Lower bounds from spin-reflection positivity for a pentagonal pyramid in the attractive Hubbard model

The six sites have one orbital each, and the 10 bonds are 1–2–3–4–5–6, 1–5, 1–6, 2–6, 3–6 and 4–6. The Hamiltonian is H = −t Σ hᵢⱼ + U Σ nᵢ↑nᵢ↓, where hᵢⱼ = Σσ (c†ᵢσ cⱼσ + h.c.) hops along a bond. Here t = −1 and U = −4, so energies are in units of |t|.

E(N) is the lowest energy of this finite lattice model with N electrons. We certify E(6) and its even neighbours.

Bounds are rounded outwards (lower ones down, upper ones up), unless marked ≈. Differences and percentages come from the printed numbers, and errors marked < are rounded up.

Every multiplet of 6 electrons has a state with three of each spin. Its amplitudes form a 20×20 matrix W, indexed by the up and down occupations a and b. H acts as L(W) = TW + WT + D∘W, where T is the one-body operator for three spinless fermions, ∘ multiplies entries and D(a, b) = −4a·b. So D is minus a Gram matrix.

Replacing a Hermitian W by |W| can't raise that term and changes no other, so some lowest state has W₀ ⪰ 0 (Lieb). If W ≻ 0 and L(W) ⪰ eW, then E(6) tr(W₀W) = tr(W₀L(W)) ≥ e tr(W₀W). This matrix form of Barta's bound needs only 20×20 factorizations for 400 amplitudes. The one-electron levels are −1.618 (twice), −1.449, 0.618 (twice) and 3.449. W = 1 has L(W) = 2T − 12, so the lowest three give e ≈ 2×(−4.685) − 12 = −21.370. The best determinant found gives −15.80497 and a converged Lanczos vector −16.92663. Errors below are measured from the latter, as shares of the correlation energy between the two, 1.12166.

The matrix exp(−βT) is a number-projected BCS state, and multiplying its entries by exp(−gD), a Gutzwiller factor, keeps it positive. With tr W² = 1 and δ = 10⁻⁷ added to the diagonal, the largest e and the Rayleigh quotient bracket E(6) (a dash is below −100):

β | g = 0 | g = 0.05 | g = 0.1 | g = 0.2 | g = 0.3
0.3 | [−18.0, −16.08] | [−18.4, −15.7] | [−18.7, −15.3] | [−19.4, −14.5] | [−19.9, −13.8]
0.5 | [−34, −16.51] | [−17.52, −16.50] | [−17.79, −16.29] | [−18.6, −15.5] | [−19.3, −14.6]
0.7 | [−85, −16.47] | [−23.0, −16.72] | [−17.30, −16.70] | [−18.1, −16.10] | [−18.8, −15.1]
1.5 | [–, −15.8] | [−40, −16.40] | [−22.7, −16.74] | [−19.1, −16.71] | [−18.2, −16.00]
3 | [–, −15.5] | [−56, −16.20] | [−36, −16.59] | [−24.2, −16.71] | [−21.1, −16.11]
10 | [–, −15.5] | [−72, −16.19] | [−40, −16.59] | [−25.8, −16.71] | [−21.7, −16.11]

The best lower bound here, at β = 0.7 and g = 0.1, errs by 33%, and the best upper bound, at β = 1.5 and g = 0.1, by 17%. The latter state's own lower bound is worse than that of W = 1. Lanczos vectors grown from W = 1 needn't be positive, so δ is tuned for their lower bounds.

steps | least eigenvalue of W | δ | E(6) ≥ | error | E(6) ≤ | error
4 | 3×10⁻⁴ | 0.1 | −17.65 | 64% | −16.567 | 32%
8 | 0.009 | 0.03 | −17.08 | 14% | −16.9252 | 0.13%
12 | 0.009 | 10⁻⁴ | −16.937 | 0.92% | −16.92663 | <0.0009%

After 24 Lanczos steps, W's eigenvalues begin 0.875, 0.239, 0.239, 0.207 and 0.207. With δ = 10⁻⁷ it proves −16.92664 ≤ E(6) ≤ −16.92663, in <0.01 s. Other sectors go the same way.

N | size of W | free electrons | E(N) ≥ | E(N) ≤ | E(N) − E(N − 2)
2 | 6 | −3.236 | −5.8022 | −5.8021 | –
4 | 15 | −6.472 | −11.4573 | −11.4572 | [−5.6552, −5.6550]
6 | 20 | −9.370 | −16.9267 | −16.9266 | [−5.4695, −5.4693]
8 | 15 | −8.134 | −20.6861 | −20.6860 | [−3.7595, −3.7593]
10 | 6 | −6.898 | −24.0611 | −24.0610 | [−3.3751, −3.3749]

So at N = 6 the next pair costs 1.7098 to 1.7102 more than the last, against 4.134 for free electrons.